A ring of 16 squares around 1/4 of a flux quantum

A B C D E
F ○ ○ ○ G
H ○ I J K
L ○ M · ·
N O P · ·

A flux f = 1/4 threads the hole ○, and the lettered unit squares are field-free, with Neumann walls. Bound the lowest eigenvalue λ₁ of the continuum magnetic Laplacian.

Bounds, including those on the difference between two levels, are rounded outwards (lower ones down, upper ones up). Gaps and that difference come from the printed bounds.

For an upper bound, let ψ have constant modulus, and let its phase change only across the strips from the hole to the outside: B, C, D, F, G, H, J, L, M and O of length 1; IJK and IMP of length 3. They cross at right angles in I, J and M, and add like resistors, to Σ1/length = 32/3, so λ₁ ≤ (π/2)²/(16×32/3) ≤ 0.0145.

From below, split ψ into its means on the squares and a remainder, which costs at least π². That gives 1/λ₁ ≤ 1/a + 1/π², where a is the lowest level of the squares' graph Laplacian, with the phase π/2 on NO. Less 0.00963, that matrix has these Gaussian pivots:

square | neighbours | diagonal | pivot
A | B F | 1.99037 | 1.990
B | A C | 1.99037 | 1.488
C | B D | 1.99037 | 1.318
D | C E | 1.99037 | 1.232
E | D G | 1.99037 | 1.179
F | A H | 1.99037 | 1.142
G | E K | 1.99037 | 1.115
H | F L | 1.99037 | 1.093
I | J M | 1.99037 | 1.990
J | I K | 1.99037 | 1.488
K | G J | 1.99037 | 0.404
L | H N | 1.99037 | 1.036
M | I P | 1.99037 | 1.025
N | L O | 1.99037 | 1.015
O | N P | 1.99037 | 1.005
P | M O | 1.99037 | 8.7×10⁻⁶

All 16 are positive, so a > 0.00963 and λ₁ ≥ 0.00962. On Crouzeix–Raviart triangles of diameter h:

h | edges | Liu's bound | linear Ritz | gap/Ritz | time
1 | 112 | 0.0106 | 0.0129 | 18% | 20 ms
1/2 | 416 | 0.01114 | 0.01202 | 7.3% | 40 ms
1/4 | 1600 | 0.01137 | 0.01173 | 3.1% | 70 ms
1/8 | 6272 | 0.01147 | 0.01161 | 1.2% | 0.2 s

Given Liu's bound on a higher level, Lehmann–Goerisch with quartic elements encloses two.

f | graph bound | given | λ₁ | λ₂ | strips' bound
1/10 | 0.00153 | λ₃ ≥ 0.218 | 0.001847 to 0.001848 | 0.1487 to 0.1488 | 3π²/12800 ≤ 0.00232
1/5 | 0.00615 | λ₃ ≥ 0.258 | 0.007387 to 0.007388 | 0.1177 to 0.1178 | 3π²/3200 ≤ 0.00926
1/4 | 0.00962 | λ₃ ≥ 0.28 | 0.01153 to 0.01154 | 0.1035 to 0.1036 | 3π²/2048 ≤ 0.0145
3/10 | 0.0137 | λ₃ ≥ 0.302 | 0.01660 to 0.01661 | 0.09032 to 0.09033 | 27π²/12800 ≤ 0.0209
2/5 | 0.0245 | λ₃ ≥ 0.348 | 0.02946 to 0.02947 | 0.06653 to 0.06654 | 3π²/800 ≤ 0.0371
9/20 | 0.0310 | λ₃ ≥ 0.37 | 0.03718 to 0.03719 | 0.05608 to 0.05609 | 243π²/51200 ≤ 0.0469
1/2 | 0.0382 | λ₃ ≥ 0.383 | 0.044033 to 0.044035 | 0.048319 to 0.048322 | 3π²/512 ≤ 0.0579

At f = 1/2 they avoid crossing by 0.00428 to 0.00429, and the lower quartic state has these probabilities, in percent and uncertified (rounding makes the sum 99.7%):

<0.1  0.4  1.9  4.3  6.6
 0.4    ○    ○    ○  8.6
 1.9    ○ 12.1 11.5 10.5
 4.3    ○ 11.5    ·    ·
 6.6  8.6 10.5    ·    ·